Heat-bath dynamics of the paths of a 4-state Markov chain

A doubly infinite sequence of the letters a, b, c, d is a stationary Markov chain, whose transition matrix is [[3,1,0,2], [2,1,0,3], [2,2,1,1], [1,2,2,1]]/6. At rate 1 each site is redrawn given all the others. Bound the generator's gap Δ in equilibrium.

All bounds are rounded outwards (lower ones down, upper ones up). The percentage width comes from the printed bounds, as does the percentage after “at least”, which is rounded down.

Minus the generator is H = Σhᵢ, with projectors hᵢ = 1 − (conditional average over site i). In each context, with a dot for that site, the odds of a:b:c:d are
9:2:0:2 in a·a
3:1:0:4 in a·b
6:3:0:2 in a·d
6:2:0:3 in b·a
2:1:0:6 in b·b
4:3:0:3 in b·d
6:4:2:1 in c·a
1:1:1:1 in c·b
0:0:1:2 in c·c
4:6:1:1 in c·d
3:4:4:1 in d·a
1:2:4:2 in d·b
0:0:1:1 in d·c
2:6:2:1 in d·d
Elsewhere its value is forced.
The moves connect all fillings of 2 or more sites, so only constants are invariant.

Path coupling gives Δ ≥ κ if a one-site difference between two copies always heals faster, by κ, than it spreads. The same update rule extends to forbidden configurations, so the copies may pass through those. The difference heals at rate 1, and spreads at the total variation by which it shifts a neighbour's law. When the site beyond is a, b, c, d, that is:
difference | left | right | worst total
a/b | 9/26, 13/33, 7/26, 1/4 | 21/143, 1/6, 0, 8/55 | 37/66
a/c | 11/13, 8/11, 10/13, 7/12 | 4/13, 3/8, 1/3, 41/132 | 127/104
a/d | 21/143, 8/55, 31/156, 29/132 | 20/39, 13/24, 1/2, 5/11 | 67/88
b/c | 1/2, 1/3, 1/2, 1/3 | 40/143, 5/12, 1/3, 17/60 | 11/12
b/d | 7/22, 11/30, 1/3, 13/33 | 16/33, 5/9, 1/2, 47/110 | 94/99
c/d | 9/11, 7/10, 5/6, 8/11 | 11/52, 7/36, 1/6, 5/33 | 163/156
So κ = 1 − 127/104 = −23/104, which fails.

H² is H plus anticommutators, and only nearby ones can be negative. They obey {hᵢ,hⱼ} ≥ −c(hᵢ + hⱼ), with c the largest canonical correlation below 1 between the two sites, given the rest. The leading cases, one for each nonzero value:
context | joint weights | c²
a··a | [[27,6,0,6], [6,2,0,3], [0,0,0,0], [6,8,8,2]] | 122694x² − 43622x + 663 = 0, x = 0.340
a··b | [[9,3,0,12], [2,1,0,6], [0,0,0,0], [2,4,8,4]] | 82368x² − 34773x + 668 = 0, x = 0.402
a··c | [[0,0,0,6], [0,0,0,3], [0,0,0,0], [0,0,2,2]] | 9/22
b··a | [[18,4,0,4], [6,2,0,3], [0,0,0,0], [9,12,12,3]] | 0.307
b··b | [[6,2,0,8], [2,1,0,6], [0,0,0,0], [3,6,12,6]] | 40095x² − 15021x + 289 = 0, x = 0.354
b··c | [[0,0,0,4], [0,0,0,3], [0,0,0,0], [0,0,3,3]] | 7/20
c··b | [[6,2,0,8], [4,2,0,12], [2,2,2,2], [1,2,4,2]] | 539136x³ − 207312x² + 6475x − 16 = 0, x = 0.351
c··c | [[0,0,0,8], [0,0,0,12], [0,0,1,2], [0,0,2,2]] | 3/8
d··b | [[3,1,0,4], [4,2,0,12], [4,4,4,4], [1,2,4,2]] | 684288x³ − 223704x² + 6643x − 16 = 0, x = 0.294
d··c | [[0,0,0,2], [0,0,0,6], [0,0,1,2], [0,0,1,1]] | 41/132
So c ≤ 0.64: H² ≥ (1 − 2c)H has coefficient −7/25 and fails.

The transfer matrix on a, b, c, d is [[3,1,0,2], [2,1,0,3], [2,2,1,1], [1,2,2,1]]/6. From (6x − 1)(x − 1)(36x² + 6x + 1) = 0 its top eigenvalue is 1, with left vector (73, 51, 26, 65) and right (1, 1, 1, 1). So P(aa) = 73/430, P(ab) = 73/1290, P(ad) = 73/645, P(ba) = 17/215, P(bb) = 17/430, P(bd) = 51/430, P(ca) = 26/645, P(cb) = 26/645, P(cc) = 13/645, P(cd) = 13/645, P(da) = 13/258, P(db) = 13/129, P(dc) = 13/129, P(dd) = 13/258.

Upper bounds. A test function Σₓe^(ikx)uₓ gives Δ ≤ f/S, its Dirichlet form over its variance, per site. Below, [w] is 1 where the string w occurs and 0 elsewhere. For u = [aa] at k = 0, f sums probability × rate × |change|² over one direction of each move that contributes: a(b→a)a 73/3870 × 9/13 × 4; a(b→a)b 73/7740 × 3/8 × 1; a(b→a)d 73/2580 × 6/11 × 1; a(d→a)a 73/3870 × 9/13 × 4; a(d→a)b 73/1935 × 3/8 × 1; a(d→a)d 73/3870 × 6/11 × 1; b(b→a)a 17/1290 × 6/11 × 1; b(d→a)a 17/860 × 6/11 × 1; c(b→a)a 26/1935 × 6/13 × 1; c(c→a)a 13/1935 × 6/13 × 1; c(d→a)a 13/3870 × 6/13 × 1; d(b→a)a 13/387 × 1/4 × 1; d(c→a)a 13/387 × 1/4 × 1; d(d→a)a 13/1548 × 1/4 × 1. S is the Fourier sum of the covariances at all distances, and both come from unrounded values. The best few distinct bounds from each length of string, with k the best multiple of π/2 or π/3 for each u:
u | mean | covariance at distance 0, 1, … | k | S | f | Δ ≤
[d] | 13/43 | 390/1849, −455/11094, 65/66564 | π | 390/1333 | 0.142 | 0.486
[a] − [c] | 47/215 | 0.413, 0.102, 0.00350 | 0 | 0.628 | 0.300 | 0.478
[b] − [d] | −14/215 | 0.535, −0.134, 0.00597 | π | 5388/6665 | 0.384 | 0.476
[c] − [d] | −39/215 | 0.390, −0.0833, −0.00435 | π | 0.544 | 0.271 | 0.499
[aa] | 73/430 | 0.141, 0.0561, 0.0136 | 0 | 0.285 | 0.196 | 0.688
[dc] | 13/129 | 0.0906, −169/16641, −455/99846 | π/2 | 0.09963 | 0.07383 | 0.742
Optimizing u on 2, 3, 4, 5 sites (10, 34, 116, 396 parameters, 0.6 s) gives Δ ≤ 0.4068, 0.4017, 0.4014, 0.4014 at k = 3π/4, 35π/48, 35π/48, 35π/48.

Lower bounds. Let εₘ be the least nonzero level of m consecutive terms with the worst fixed boundary. Terms more than 1 apart commute, so their products are ≥ 0, and ‖h‖ ≤ 1. Squaring the block and adding its translates, as Knabe did, then gives Δ ≥ (mεₘ − 1)/(m − 1). Gosset and Mozgunov's weights j(m + 1 − j) on the terms give (25/21)(ε₄ − 1/5) at m = 4. A semidefinite program also finds a γ for which H² − γH splits into positive m-term pieces and positive distant products, so Δ ≥ γ.
m | largest matrix | εₘ ≥ | that boundary | Knabe | Gosset–Mozgunov | unknowns in the program | γ | seconds
2 | 14 | 0.3603 | a…c | none | none | 56 | 0.323 | 0.05
3 | 48 | 0.3682 | d…c | 0.0523 | 0.0947 | 858 | 0.3969 | 0.4
4 | 164 | 0.3755 | b…c | 0.167 | 0.208 | – | not run | 0.07

So 0.3969 ≤ Δ ≤ 0.4014, a width of 1.1% of the upper bound. The level ε₄ ≤ 0.3756, with <1, 6, 50, 44% of its energy on successive terms, lies at least 5.3% below Δ: the ends put it inside the bulk gap.